Slowest relaxation of a stirred mixture of 3 species

N particles react by
2A ⇌ B + C, k = 1 forward, 9 back
A + B ⇌ 2C, k = 1 forward, 3 back
A + C ⇌ 2B, k = 1 forward, 3 back
2B ⇌ B + C, k = 2 forward, 2 back
2B ⇌ 2C, k = 2 forward, 2 back
at rates k·nn′/N, or k·n(n − 1)/N for like reactants. Bound the master equation's least nonzero decay rate Δ, over all compositions, as N → ∞.

All bounds are rounded outwards (lower ones down, upper ones up). The percentage width comes from the printed bounds.

Write dp/dt = −Hp/N. Detailed balance holds at A:B:C = 3:1:1, so H is similar to a sum of positive terms hᵢⱼ, one for each pair of particles. Two particles: H = [[2,0,0,0,−9,0], [0,1,0,0,0,−6], [0,0,1,−6,0,0], [0,0,−1,14,−2,−4], [−2,0,0,−4,11,0], [0,−1,0,−4,0,10]] on AA,AB,AC,BB,BC,CC. So a pair term has norm at most 17.877.

Upper bounds. The fractions obey a′ = −2a² − ab − ac + 3b² + 18bc + 3c², b′ = a² − ab + 2ac − 12b² − 7bc + 7c², c′ = a² + 2ab − ac + 9b² − 11bc − 10c². Near an equilibrium, linear observables are eigenfunctions up to an error of order 1/√N, so each nonzero eigenvalue x of the linearized dynamics is at least Δ. Its matrix is minus the Jacobian. For example, by composition A:B:C,
3:1:1 has [[14,−21,−21], [−7,34,−13], [−7,−13,34]]/5, x(x − 7)(5x − 47) = 0, so Δ ≤ 7.

Lower bounds. H² sums products of pair terms that coincide (≥ 0), share one particle (T) or are disjoint (R ≥ 0). If T + tR ≥ κH for n particles and some fixed t, averaging over the n-subsets of N particles gives T + tR(n − 3)/(N − 3) ≥ κH(N − 2)/(n − 2). For large N the left side is at most H², so Δ ≥ κ/(n − 2). For n = 3, κ is the least generalized eigenvalue away from the zero mode. On the class of connected states on which H acts:
AAA,AAB,AAC,ABB,ABC,ACC,BBB,BBC,BCC,CCC: H = [[6,0,0,0,−9,0,0,0,0,0], [0,4,0,0,0,−6,0,−18,0,0], [0,0,4,−6,0,0,0,0,−18,0], [0,0,−2,16,−2,−4,0,0,−6,0], [−6,0,0,−4,13,0,−18,0,0,−18], [0,−2,0,−4,0,12,0,−6,0,0], [0,0,0,0,−1,0,42,−4,−4,0], [0,−2,0,0,0,−2,−12,36,−4,−12], [0,0,−2,−2,0,0,−12,−4,32,0], [0,0,0,0,−1,0,0,−4,0,30]], T = [[24,0,0,0,−54,0,162,0,0,162], [0,28,0,0,0,6,108,−450,72,216], [0,0,28,6,0,0,216,36,−378,0], [0,0,2,64,−8,−16,36,48,−186,36], [−36,0,0,−16,106,0,−720,96,72,−576], [0,2,0,−16,0,48,72,−162,24,0], [6,4,8,4,−40,8,1200,−196,−184,66], [0,−50,4,16,16,−54,−588,936,−140,−504], [0,8,−42,−62,12,8,−552,−140,720,0], [6,8,0,4,−32,0,66,−168,0,600]], κ = −1.294
That proves nothing.

Lower bounds on Δ as n grows. Knabe's version uses only the n-particle gap ε and the pair term's norm, and the other columns are κ/(n − 2):
n | largest matrix | gap ε of H ≥ | Knabe (ε − 17.877)/(n − 2) | t = 0 | t = 1 | t = 100 | seconds
3 | 10 | 1.306 | none | fails (≈ −1.3) | fails (≈ −1.3) | fails (≈ −1.3) | 0.01
4 | 15 | 2.961 | none | fails (≈ −0.54) | fails (≈ −0.098) | 6.75 | 0.02
5 | 21 | 5.347 | none | fails (≈ −0.19) | 0.663 | 6.943 | 0.02
7 | 36 | 12.26 | none | 0.197 | 1.72 | 6.980 | 0.03
10 | 66 | 27.67 | 1.22 | 0.528 | 2.98 | 6.989 | 0.04
15 | 136 | 66.17 | 3.71 | 0.806 | 4.78 | 6.9941 | 0.09
25 | 351 | 164.9 | 6.39 | 1.01 | 6.71 | 6.9968 | 0.7

So 6.9968 ≤ Δ ≤ 7, a width of 0.046% of the upper bound. A worst state (uncertified) at n = 25, t = 100 has mean composition 59.2:20.4:20.4%, against 60:20:20% for the best equilibrium above.